Bottom of the lowest band, from local energies, in a centred rectangular lattice with plane group cm

A particle in the infinite continuum has H = −∇² + V, where

V = −1.5 C₁ + C₂ + 0.8 C₃
C₁ = cos x cos y
C₂ = cos x sin y
C₃ = sin 2y

The coordinates are the phases bᵢ·r of the conventional cell's reciprocal basis, so ∇² = ∂x² + 1.5∂y², with energies in units of ħ²b₁²/2m. Reciprocal vectors G = (h, j) have integer entries with h + j even, and |G|² = h² + 1.5j². Bound the least energy E₀, which is measured from V's mean.

Bounds are rounded outwards (lower ones down, upper ones up). Percentages come from the printed numbers.

Term by term V ≥ −(1.5×1 + 1×1 + 0.8×1) = −3.3, and subdividing the cell proves V ≥ v = −2.59. To improve on E₀ ≥ −2.59, write H = (∇ + ∇S)†·(∇ + ∇S) + ε, with S real and periodic. Here ε = V + ∇²S − |∇S|² is the local energy of exp(−S). The first term is nonnegative and annihilates exp(−S), so min ε ≤ E₀ ≤ max ε (Barta).

Build S from C₁, C₂ and C₃. Each symmetrized wave C below has −∇²C = tC, so its coefficient in ∇Cᵢ·∇Cⱼ is that in CᵢCⱼ times (tᵢ + tⱼ − t)/2.

wave | t | size at most
C₁ | 2.5 | 1
C₂ | 2.5 | 1
C₃ | 6 | 1
C₄ = cos 2x | 4 | 1
C₅ = cos 2y | 6 | 1
C₆ = cos 2x cos 2y | 10 | 1
C₇ = cos 2x sin 2y | 10 | 1
C₈ = cos x cos 3y | 14.5 | 1
C₉ = cos x sin 3y | 14.5 | 1
C₁₀ = cos 4y | 24 | 1

C₁² = 1/4 + (1/4) C₄ + (1/4) C₅ + (1/4) C₆, so |∇C₁|² = 5/8 + (1/8) C₄ − (1/8) C₅ − (5/8) C₆
C₁C₂ = (1/4) C₃ + (1/4) C₇, so ∇C₁·∇C₂ = −(1/8) C₃ − (5/8) C₇
C₁C₃ = (1/2) C₂ + (1/2) C₉, so ∇C₁·∇C₃ = (3/2) C₂ − (3/2) C₉
C₂² = 1/4 + (1/4) C₄ − (1/4) C₅ − (1/4) C₆, so |∇C₂|² = 5/8 + (1/8) C₄ + (1/8) C₅ + (5/8) C₆
C₂C₃ = (1/2) C₁ − (1/2) C₈, so ∇C₂·∇C₃ = (3/2) C₁ + (3/2) C₈
C₃² = 1/2 − (1/2) C₁₀, so |∇C₃|² = 3 + 3 C₁₀

For S = s₁C₁ + s₂C₂ + s₃C₃, ε has mean −0.625 s₁² − 0.625 s₂² − 3 s₃², and its terms include C₁ times −1.5 − 2.5 s₁ − 3 s₂s₃, C₂ times 1 − 2.5 s₂ − 3 s₁s₃ and C₃ times 0.8 − 6 s₃ + 0.25 s₁s₂.

The coefficients −0.6, 0.4 and 2/15 would make ∇²S cancel V. Tuned for a term-by-term estimate, S = −0.59 C₁ + 0.45 C₂ + 0.071 C₃ gives
ε = −0.359248 − 0.12085 C₁ + 0.00067 C₂ + 0.307625 C₃ − 0.068825 C₄ + 0.0182 C₅ + 0.091 C₆ − 0.331875 C₇ − 0.09585 C₈ − 0.12567 C₉ − 0.015123 C₁₀.
The waves add up to at most 1.1757 in size, so E₀ ≥ −1.535.

Tuned for the true minimum, S = −0.51 C₁ + 0.39 C₂ + 0.085 C₃ gives
ε = −0.2793 − 0.32445 C₁ + 0.15505 C₂ + 0.240275 C₃ − 0.051525 C₄ + 0.0135 C₅ + 0.0675 C₆ − 0.248625 C₇ − 0.09945 C₈ − 0.13005 C₉ − 0.021675 C₁₀.
At (0, 3π/2), ε ≈ −0.719, and subdivision proves −0.720 ≤ ε ≤ 0.30 everywhere.

Since min ε is concave in S, it can be maximized numerically, and then proved by subdivision. The listed waves join S in order of their terms' sizes in the last ε above. The shortfall is measured from the upper end of −0.43713 ≤ E₀ ≤ −0.43712, which Ritz's method and a Schur complement give in 464 fully symmetric functions (the ground state is positive, so it has that symmetry).

waves in S | rounded coefficients of C₁, C₂, C₃ | E₀ ≥ | relative shortfall | time
C₁, C₂ and C₃ | −0.50, 0.38, 0.084 | −0.718 | 64% | 23 ms
+ C₇, C₉ | −0.58, 0.44, 0.093 | −0.568 | 30% | 34 ms
+ C₄, C₆, C₈ | −0.60, 0.46, 0.10 | −0.503 | 15% | 37 ms
+ C₅, C₁₀ | −0.61, 0.45, 0.10 | −0.501 | 15% | 40 ms
+ 10 more from the previous row's ε | −0.63, 0.47, 0.11 | −0.449 | 2.7% | 0.1 s
+ 20 more from the previous row's ε | −0.63, 0.47, 0.11 | −0.4397 | 0.59% | 0.5 s

The dual of the first row minimizes the energy over densities subject only to the uncertainty relation ⟨−∇²⟩ ≥ (25/16) ⟨C₁⟩²/⟨5/8 + (1/8) C₄ − (1/8) C₅ − (5/8) C₆⟩ and those for other mixtures of C₁, C₂ and C₃. These means are uncertified:

mean of | relaxed density | ground state
C₁ | 0.40 | 0.31
C₂ | −0.33 | −0.24
C₃ | −0.37 | −0.23
−∇² | 0.50 | 0.45

Second-order perturbation theory gives −1.5²×(1/4)/2.5 − 1²×(1/4)/2.5 − 0.8²×(1/2)/6 ≈ −0.3783, which is provably too high, by about 13% of |E₀|.